Bounds on the magnetization curve of the spin-1/2 Heisenberg antiferromagnet on an eight-coordinated hexagonal net, J = (1, 1/4)

Spins 1/2 sit on an infinite eight-coordinated hexagonal net. Its 3D cell has six sites (A1 to A6), and A5(0,0,−1) is A5 shifted by (0,0,−1) cells. Each cell's 24 bonds form two symmetry classes:
class 1, J₁ = 1: A1–A5, A1–A5(0,0,−1), A1–A6(−1,0,0), A1–A6(−1,0,−1), A2–A4(0,−1,0), A2–A4(0,−1,−1), A2–A6, A2–A6(0,0,−1), A3–A4, A3–A4(0,0,−1), A3–A5(1,1,0), A3–A5(1,1,−1) (making one-dimensional strands)
class 2, J₂ = 1/4: A1–A2, A1–A2(0,1,0), A1–A3, A1–A3(−1,0,0), A2–A3, A2–A3(−1,−1,0), A4–A5, A4–A5(0,1,0), A4–A6, A4–A6(−1,0,0), A5–A6, A5–A6(−1,−1,0) (making sheets)
H = Σ J Sᵢ·Sⱼ − h Σ Sᶻᵢ counts each bond once, with ħ = 1. Bound the ground-state energy per site e at every h ≥ 0, and the field h* at which all spins become polarized.

Decimal bounds and ranges are rounded outwards (lower ends down, upper ends up). Gaps and the trial energy's size come from the rounded bounds.

Let c₁, c₂ be the mean of ⟨S·S⟩ over each class, and m that of ⟨Sᶻ⟩. Then e = 2c₁ + (1/2)c₂ − hm. A piece with total spin T has Tᶻ ≤ T, so any rising line under its levels, plotted against T, is an operator inequality in Tᶻ. Averaged over the piece's symmetry copies, it holds for these means in any state. S₁, S₂, … are a piece's spins as listed, and a sum of spins shares its letter with its quantum number.

The bond A1–A5 has levels −3/4, 1/4 at T = 0, 1, so c₁ ≥ max[−3/4, 2m − 3/4].
The bond A1–A2 likewise gives c₂ ≥ max[−3/4, 2m − 3/4].
(a) On the four-arm star {A1, A5, A5(0,0,−1), A6(−1,0,0), A6(−1,0,−1)}, K = S₂+S₃+S₄+S₅ and T = S₁+K give S₁·K = (1/2)T(T+1) − (1/2)K(K+1) − 3/8. Its lowest level for each T is −1, −3/2, 1 at T = 1/2, 3/2, 5/2, and Tᶻ averages to 5m. So
  4c₁ ≥ max[−3/2, (25/2)m − 21/4].
(b) On the triangle {A1, A2, A3}, T = S₁+S₂+S₃ gives S₁·S₂ + S₁·S₃ + S₂·S₃ = (1/2)T(T+1) − 9/8. Its lowest level for each T is −3/4, 3/4 at T = 1/2, 3/2, and Tᶻ averages to 3m. So
  3c₂ ≥ max[−3/4, (9/2)m − 3/2].
(c) On the square {A1, A1(0,0,1), A5, A6(−1,0,0)} (opposite corners first), K = S₁+S₂, L = S₃+S₄ and T = K+L give K·L = (1/2)T(T+1) − (1/2)L(L+1) − (1/2)K(K+1). Its lowest level for each T is −2, −1, 1 at T = 0, 1, 2, and Tᶻ averages to 4m. So
  4c₁ ≥ max[−2, 4m − 2, 8m − 3].

Minimizing e under these, with c₁ ≤ 1/4, c₂ ≤ 1/4 and |m| ≤ 1/2, gives a broken line:
h | optimal c₁, c₂ | optimal m | e ≥
0 to 2 | −3/8, −1/4 | 1/8 | −7/8 − (1/8)h
2 to 11/4 | −1/3, −1/4 | 1/6 | −19/24 − (1/6)h
11/4 to 19/4 | −1/4, −1/8 | 1/4 | −9/16 − (1/4)h
above 19/4 | 1/4, 1/4 | 1/2 | 5/8 − (1/2)h
As e is concave in h, and its slope is at least −1/2, only the corners need proof, each by a positive combination of the inequalities:
  h = 0: e = 2c₁ + (1/2)c₂ ≥ −3/4 − 1/8 = −7/8
  h = 2: e = (1/2)c₂ + 2(c₁ − m) ≥ −1/8 − 1 = −9/8
  h = 11/4: e = (1/4)(2c₂ − 3m) + 2(c₁ − m) ≥ −1/4 − 1 = −5/4
  h = 19/4: e = 2(c₁ − 2m) + (1/4)(2c₂ − 3m) ≥ −3/2 − 1/4 = −7/4

Trial states give upper bounds. In the cone state the spins have azimuth 0° at A1, 120° at A2, 240° at A3, 60° at A4, 180° at A5, 300° at A6, advancing by 120°, 120° and 0° per cell along the axes, and one polar angle θ. So e ≤ −(9/16) sin²θ + (5/8) cos²θ − (1/2)h cos θ, which is least at cos θ = (4/19)h, up to 1.
State 1 has all spins up: c₁ = 1/4, c₂ = 1/4 and m = 1/2, so e ≤ 5/8 − (1/2)h.

The pieces are added one at a time below. Gaps are relative to 0.562, the size of the trial energy at h = 0. The last column is what the inequalities allow once e is at most the trial energy, before that is rounded.
h | e ≥ from bonds | with (a) | with (b) | with (c) | e ≤ | gap | m over its saturated value
0 | −1.875 | −1.125 | −0.875 | −0.875 | −0.562 (cone) | 56% | ≤ 0.50
1 | −1.875 | −1.125 | −1.047 | −1.000 | −0.615 (cone) | 69% | ≤ 0.61
2 | −1.875 | −1.313 | −1.235 | −1.125 | −0.773 (cone) | 63% | ≤ 0.72
3 | −1.875 | −1.500 | −1.422 | −1.313 | −1.036 (cone) | 49% | 0.10 to 0.82
4 | −1.875 | −1.688 | −1.610 | −1.563 | −1.404 (cone) | 28% | 0.27 to 0.93

Above h = 19/4 the lower bound equals the polarized state's energy, so h* ≤ 19/4 = 4.75. The cone is lower than that state up to h = 19/4. So h* = 19/4 exactly.